A spin-4 Bose gas with collision energies 0, 1, 1, 1, 3: bounds for all particle numbers

N bosons of spin f = 4 share one spatial mode, so each has 9 states. With n_F the number of pairs of total spin F = 0, 2, 4, 6, 8,
H = n₂ + n₄ + n₆ + 3 n₈.
Bound the ground-state energy E_N for every N, and the energy per pair e = lim 2E_N/N².

Bounds are rounded outwards (lower ones down, upper ones up).

The energy per pair is linear in the fractions x_F of pairs with each F, and any condensate bounds it from above. In one Zeeman state the x_F are squared Clebsch–Gordan coefficients, and the energies are about 3 for |4⟩, 2.067 for |3⟩, 1.862 for |2⟩, 1.783 for |1⟩ and 1.650 for |0⟩. The lowest has x = (1/9, 100/693, 162/1001, 20/99, 490/1287). Among all superpositions of two Zeeman states, the following have the two lowest interior minima. The state √p |3⟩ + √(1 − p) |−3⟩ has (31/15) p² + (31/15) (1 − p)² + (3422/2145) p(1 − p), which is 1024/715 ≤ 1.433 at p = 1/2. The state √p |2⟩ + √(1 − p) |−2⟩ has (121/65) p² + (121/65) (1 − p)² + (4382/2145) p(1 − p), which is 3092/2145 ≤ 1.442 at p = 1/2. Varying all 9 amplitudes gives e ≤ 1.402, with x ≈ (0.11111, 0, 0.22844, 0.40404, 0.25641).

For k = 1, …, 8, the rank-k multipole's square, N + 2 Σ R_k(F) n_F with the 6j symbol R_k(F) = 9{4 4 F; 4 4 k}, isn't negative. So G_k = Σ R_k(F) x_F ≥ −1/(N − 1), which tends to 0. Minimizing over the x_F under such conditions bounds e from below. Start from e ≥ 0 at x₀ = 1, and each time impose the violated one that gains most.
1. G₁ = (−20 x₀ − 17 x₂ − 10 x₄ + x₆ + 16 x₈)/20 is −1 there. Imposing G₁ ≥ 0 gives e ≥ 0.952, at x₀ = 1/21 and x₆ = 20/21. In its place, G₇ (which was −1.0) would give 0.718, G₅ (which was −1.0) would give 0.698 and G₃ (which was −1.0) would give 0.678.
2. G₂ = (1540 x₀ + 883 x₂ − 230 x₄ − 791 x₆ + 784 x₈)/1540 is −34/77 there. Imposing G₂ ≥ 0 gives e ≥ 1.222, at x₀ = 16/81, x₆ = 16/27 and x₈ = 17/81. In its place, G₃ (which was −0.19) would give 1.153.
3. G₃ = (−770 x₀ − 167 x₂ + 365 x₄ − 119 x₆ + 196 x₈)/770 is −0.236 there. Imposing G₃ ≥ 0 gives e ≥ 1.401, at x₀ = 1/9, x₄ = 98/429, x₆ = 40/99 and x₈ = 10/39. In its place, G₇ (which was −0.17) would give 1.381.
All 8 now hold. As Σ x_F = 1,
x₂ + x₄ + x₆ + 3 x₈ = 164/117 + (1031/780) G₁ + (319/468) G₂ + (99/130) G₃ + (129/260) x₂,
so for every N, (164/117) N(N − 1) − (647/234) N ≤ 2E_N ≤ 1.402 N(N − 1).

Before rounding, the two sides agree within 10⁻⁵, so no condensate beats the best one found by more than that, while the mean over all pair states is 26/15. Unrounded, the best condensate has G₁ ≈ 0, G₂ ≈ 0, G₃ ≈ 0, G₄ ≈ 0.23, G₅ ≈ 0, G₆ ≈ 0.28, G₇ ≈ 0, G₈ ≈ 0.14.

At finite N, the bounds on E_N are:
N | ≥ (same certificate) | ≥ (linear program at this N) | ≤ (diagonalization) | ≤ (condensate)
6 | 12.7 | 12.7 | 15.8 | 21.1
8 | 28.1 | 28.1 | 32.2 | 39.3
9 | 38.0 | 38.0 | 42.7 | 50.5
12 | 75.9 | 75.9 | 81.9 | 92.6
16 | 146.0 | 146.0 | 154.1 | 168.3